Hydrogen in a spherical cavity with a harmonic potential and a Robin wall: Temple and Lehmann bounds

In atomic units, H = −½∇² − 1/r + ½r² acts in the 3D continuum region r < 2, with ∂ψ/∂r = 0.25ψ at r = 2. Enclose E, the second level with ℓ = 3. Levels are counted within that sector.

Bounds, including intermediate ones, are rounded outwards (lower ones down, upper ones up). Gaps and percentages come from the printed numbers.

If E < ρ ≤ E₃, the third level, then (H − E)(H − ρ) ≥ 0. That gives Temple's E ≥ ⟨H⟩ − variance/(ρ − ⟨H⟩) whenever ⟨H⟩ < ρ. A polynomial with two nodes whose local energy Hψ/ψ is proved to exceed 17.55 shows that E₃ does too. Rounding down, take ρ = 17.5.

Put r = 2x and write the radial function as r³ f(x). On 0 < x < 1,
  Hf = [−x f″ − 8f′ − (4 − 16x³)f]/(8x).
The measure is x⁸ dx, and f needs f′(1) = −(5/2)f(1). The first three basis functions are
  f₁ = 7 − 5x,  Hf₁ = (3/2)/x + 5/2 + 14x² − 10x³
  f₂ = 9x − 7x²,  Hf₂ = −9/x + 45/4 + (7/2)x + 18x³ − 14x⁴
  f₃ = 11x² − 9x³,  Hf₃ = −99/4 + (113/4)x + (9/2)x² + 22x⁴ − 18x⁵
i, j | ⟨fᵢ, fⱼ⟩ | ⟨fᵢ, Hfⱼ⟩ | ⟨Hfᵢ, Hfⱼ⟩
1, 1 | 71/99 | 46583/20592 | 5309299/720720
1, 2 | 443/660 | 3071/1430 | 468515/64064
2, 2 | 181/286 | 1787/858 | 5238833/680680
1, 3 | 49/78 | 81551/40040 | 7894251/1089088
2, 3 | 31/52 | 483503/240240 | 10914837/1361360
3, 3 | 257/455 | 28249/14280 | 22578005/2586584

The 2×2 secular equation ε² − 12.67016ε + 29.74123 ≈ 0 has roots 3.1115 and 9.5588 (rounded up), so E ≤ 9.5588. Lehmann's vector, which maximizes the Temple bound, is near
  f = 13f₁ − 14f₂ = 91 − 191x + 98x²,
  Hf = (291/2)/x − 125 − 49x + 182x² − 382x³ + 196x⁴,
with ⟨H⟩ = 908107/95008 ≈ 9.558 and variance 7.752. Subtracting 7.752/7.942 ≈ 0.976 gives E ≥ 8.582.
The 3×3 secular equation ε³ − 31.6409ε² + 265.490ε − 549.858 ≈ 0 has roots 3.1115, 9.0918 and 19.438 (rounded up), so E ≤ 9.0918. Lehmann's vector is near
  f = 35f₁ − 60f₂ + 24f₃ = 245 − 715x + 684x² − 216x³,
  Hf = (1185/2)/x − 2363/2 + 468x + 598x² − 1430x³ + 1368x⁴ − 432x⁵,
with ⟨H⟩ ≈ 9.09228 and variance 0.3086. Subtracting 0.3086/8.408 ≈ 0.03670 gives E ≥ 9.0555.

More polynomials close the gap, which is given relative to Δ = E₃ − E ≈ 8.48:
functions | Ritz upper | Temple with Ritz's vector | Lehmann lower | gap/Δ | seconds
2 | 9.56 | 8.58 | 8.58 | 0.12 | 0.003
3 | 9.092 | 9.055 | 9.056 | 0.0042 | 0.003
4 | 9.083 | 9.051 | 9.065 | 0.0021 | 0.004
5 | 9.07653 | 9.07632 | 9.07636 | 2.0e-5 | 0.006
7 | 9.0765093 | 9.0765071 | 9.0765080 | 1.5e-7 | 0.01
9 | 9.0765091194 | 9.0765091086 | 9.0765091129 | 7.7e-10 | 0.02

At ρ = 17.5, raising the lower bound from 9.056 to 9.0765091129 closes 57% of the 3-function gap.

Local-energy bounds on the lowest level at four values of ℓ:
ℓ | lower | upper
0 | −0.0759 | −0.0758
1 | 0.9237 | 0.9238
2 | 1.9021 | 1.9022
3 | 3.1113 | 3.1114
So E lies above the lowest levels of ℓ = 0, 1, 2 and 3.